One electron on the bare nuclei of C₄H₈O₂ (SMILES CO/C=C/CO)

The 14 nuclei of C₄H₈O₂ are fixed by this idealized Z-matrix, in bohr and degrees:
C1
O2 C1 2.7
C3 O2 2.6 C1 117
C4 C3 2.55 O2 129 C1 0
C5 C4 2.8 C3 123 O2 180
O6 C5 2.7 C4 108 C3 −120
H7 C1 2.05 O2 108 C3 180
H8 C1 2.05 O2 111 C3 60
H9 C1 2.05 O2 111 C3 −60
H10 C3 2.05 O2 109 C1 180
H11 C4 2.05 C3 121 O2 0
H12 C5 2.05 C4 110 C3 120
H13 C5 2.05 C4 113 C3 0
H14 O6 1.85 C5 107 C4 55
One nonrelativistic electron in ℝ³ has H = −½Δ − Σ Zᵢ/rᵢ in atomic units. We enclose the deepest levels of this ion, C₄H₈O₂⁴⁷⁺.

Bounds are rounded outwards (lower ones down, upper ones up). Percentages come from the printed numbers.

Near a nucleus Z, the other 13 attract by Φ + U₁ + U₂ + …, where the multipole Uₗ has the angular mean square (Mₗrˡ)²/(2l+1), so M₁ is the field. Its 1s level should be near e = −Z²/2 − Φ. Distances are shown rounded, but all sums use them unrounded.
C1: Φ = 8/2.7 + 6/4.52 + 6/5.45 + 6/8.25 + 8/9.46 + 3×1/2.05 + 1/6.25 + 1/4.96 + 1/9.17 + 1/9.21 + 1/9.08 ≈ 9.118, so e ≈ −27.118. The fields, 1.1 from O2, 0.29 from C3, 0.24 from H7, 0.24 from H8 and 9 more, combine to M₁ = 1.45; M₂ = 0.344 and M₃ = 0.245.
O2: Φ = 6/2.7 + 6/2.6 + 6/4.65 + 6/7.19 + 8/8.75 + 1/3.86 + 2×1/3.93 + 1/3.80 + 1/5.25 + 1/8.37 + 1/7.59 + 1/8.24 ≈ 9.164, so e ≈ −41.164. The fields, 0.89 from C3, 0.82 from C1, 0.28 from C4, 0.12 from C5 and 9 more, combine to M₁ = 1.47; M₂ = 0.479 and M₃ = 0.218.
C3: Φ = 6/4.52 + 8/2.6 + 6/2.55 + 6/4.70 + 8/6.47 + 1/6.21 + 2×1/5.09 + 1/2.05 + 1/4.01 + 1/6.03 + 1/4.996 + 1/6.16 ≈ 11.089, so e ≈ −29.089. The fields, 1.2 from O2, 0.92 from C4, 0.29 from C1, 0.27 from C5 and 9 more, combine to M₁ = 1.03; M₂ = 0.690 and M₃ = 0.293.
C4: Φ = 6/5.45 + 8/4.65 + 6/2.55 + 6/2.8 + 8/4.45 + 1/7.46 + 2×1/5.40 + 1/4.03 + 1/2.05 + 1/3.996 + 1/4.07 + 1/4.66 ≈ 11.068, so e ≈ −29.068. The fields, 0.92 from C3, 0.77 from C5, 0.40 from O6, 0.37 from O2 and 9 more, combine to M₁ = 0.731; M₂ = 0.587 and M₃ = 0.243.
C5: Φ = 6/8.25 + 8/7.19 + 6/4.70 + 6/2.8 + 8/2.7 + 1/10.2 + 2×1/8.08 + 1/5.20 + 1/4.13 + 2×1/2.05 + 1/3.69 ≈ 10.248, so e ≈ −28.248. The fields, 1.1 from O6, 0.77 from C4, 0.27 from C3, 0.24 from H12 and 9 more, combine to M₁ = 1.18; M₂ = 0.316 and M₃ = 0.287.
O6: Φ = 6/9.46 + 8/8.75 + 6/6.47 + 6/4.45 + 6/2.7 + 1/11.5 + 1/9.51 + 1/8.70 + 1/7.08 + 1/5.08 + 1/3.91 + 1/3.87 + 1/1.85 ≈ 7.747, so e ≈ −39.747. The fields, 0.82 from C5, 0.30 from C4, 0.29 from H14, 0.14 from C3 and 9 more, combine to M₁ = 1.52; M₂ = 0.341 and M₃ = 0.166.

Cutting space into disjoint balls and their exterior, with Neumann conditions, lowers every level. For a nucleus alone in a ball of radius d, the slopes of hydrogen's regular s and p solutions at Zd give floors, in units of Z²: O (d = 0.7) has its first two levels above −0.503×64 and −0.181×64; C (d = 0.9) has its first two levels above −0.504×36 and −0.183×36; H (d = 0.6) has no level under −2.557. In O2's ball the others attract by at most Σ Z/(distance − 0.7) ≈ 6/2 + 6/1.9 + 6/3.95 + 6/6.49 + 8/8.05 + 1/3.16 + 2×1/3.23 + 1/3.10 + 1/4.55 + 1/7.67 + 1/6.89 + 1/7.54, which rounds up to 11.5. The exterior's potential is harmonic, so it is lowest on some ball's surface. For each ball, here are that attraction, the floors under its first two levels, and the floor under the potential on its surface.
ball | others | first | second | surface
C1 | 12.6 | −30.8 | −19.2 | −19.3
O2 | 11.5 | −43.7 | −23.1 | −23.0
C3 | 15.5 | −33.7 | −22.1 | −22.2
C4 | 15.2 | −33.4 | −21.8 | −21.9
C5 | 14.3 | −32.5 | −20.9 | −21.0
O6 | 9.6 | −41.8 | −21.2 | −21.1
H11 (the worst H) | 14.0 | −16.6 | – | −15.7
So at most 6 levels lie under ρ = −23.1, set by O2's second level, and the ground energy is at least −43.7, against −1152 for the united atom.

With that count, Temple's lower bound lies about σ²/(−23.1 − e) under the energy of a trial function with variance σ². A plain 1s has σ² ≈ M₁²/Z² + 9M₂²/2Z⁴ + 45M₃²/Z⁶. The factor 1 + Σ Uₗ(1/(lZ²) + r/((l+1)Z)), over l ≤ L, cancels those multipoles and gains about 9M₁²/4Z⁴ + 15M₂²/2Z⁶ + 525M₃²/8Z⁸.
C1: σ² ≈ 1.45²/36 + 0.344²/288 + 0.245²/1037 ≈ 0.059, and with every remainder bounded it is at most 0.060, costing 0.060/4.02 = 0.015. Polarizing gains 0.0037 + 1.9×10⁻⁵ + 2.3×10⁻⁶, and leaves σ² ≤ 0.00092, 0.00023, 0.00015 for L = 1, 2, 3.
O2: σ² ≈ 1.47²/64 + 0.479²/910 + 0.218²/5825 ≈ 0.034, and with every remainder bounded it is at most 0.035, costing 0.035/18.1 = 0.0019. Polarizing gains 0.0012 + 6.6×10⁻⁶ + 1.9×10⁻⁷, and leaves σ² ≤ 0.00028, 2.2×10⁻⁵, 1.1×10⁻⁵ for L = 1, 2, 3.
C3: σ² ≈ 1.03²/36 + 0.690²/288 + 0.293²/1037 ≈ 0.031, and with every remainder bounded it is at most 0.032, costing 0.032/5.99 = 0.0053. Polarizing gains 0.0018 + 7.7×10⁻⁵ + 3.4×10⁻⁶, and leaves σ² ≤ 0.0019, 0.00017, 4.8×10⁻⁵ for L = 1, 2, 3.
C4: σ² ≈ 0.731²/36 + 0.587²/288 + 0.243²/1037 ≈ 0.016, and with every remainder bounded it is at most 0.017, costing 0.017/5.97 = 0.0028. Polarizing gains 0.00093 + 5.5×10⁻⁵ + 2.3×10⁻⁶, and leaves σ² ≤ 0.0014, 9.6×10⁻⁵, 1.9×10⁻⁵ for L = 1, 2, 3.
C5: σ² ≈ 1.18²/36 + 0.316²/288 + 0.287²/1037 ≈ 0.039, and with every remainder bounded it is at most 0.040, costing 0.040/5.15 = 0.0078. Polarizing gains 0.0024 + 1.6×10⁻⁵ + 3.2×10⁻⁶, and leaves σ² ≤ 0.00054, 0.00017, 6.5×10⁻⁵ for L = 1, 2, 3.
O6: σ² ≈ 1.52²/64 + 0.341²/910 + 0.166²/5825 ≈ 0.036, and with every remainder bounded it is at most 0.037, costing 0.037/16.6 = 0.0022. Polarizing gains 0.0013 + 3.3×10⁻⁶ + 1.1×10⁻⁷, and leaves σ² ≤ 0.00019, 1.9×10⁻⁵, 1.3×10⁻⁵ for L = 1, 2, 3.

Lehmann's method treats the 6 functions together: if (H−λ)(H−ρ) is negative on the span of m of them, m levels lie between λ and ρ. Terms between sites are bounded by Cauchy–Schwarz. This and Ritz's upper bounds take 0.8 s of interval arithmetic. The table has each level's enclosure without polarization, its widths before rounding as L grows, and the best enclosure.
level | near | L=0 | widths at L=1, 2, 3 | best | width/Φ
1 | O2 | [−41.1656, −41.1636] | 2×10⁻⁵, 1×10⁻⁶, 5×10⁻⁷ | [−41.1648609, −41.1648603] | 7×10⁻⁶%
2 | O6 | [−39.7492, −39.7469] | 1×10⁻⁵, 1×10⁻⁶, 7×10⁻⁷ | [−39.7482193, −39.7482185] | 1×10⁻⁵%
3 | C3 | [−29.0942, −29.0888] | 0.0004, 7×10⁻⁵, 4×10⁻⁵ | [−29.09080, −29.09075] | 0.0005%
4 | C4 | [−29.0703, −29.0674] | 0.0003, 6×10⁻⁵, 4×10⁻⁵ | [−29.06851, −29.06846] | 0.0005%
5 | C5 | [−28.2555, −28.2477] | 0.0001, 3×10⁻⁵, 1×10⁻⁵ | [−28.25020, −28.25017] | 0.0003%
6 | C1 | [−27.134, −27.118] | 0.0002, 5×10⁻⁵, 3×10⁻⁵ | [−27.12217, −27.12213] | 0.0004%

The O levels spread over at least 1.41, from O2 up to O6. The C levels spread over at least 1.96, from C3 up to C1. To more digits C1's e is in [−27.1184334, −27.1184333], so level 6 lies between 0.00369 and 0.00374 below it. The balls' −43.7 was 6.2% too low.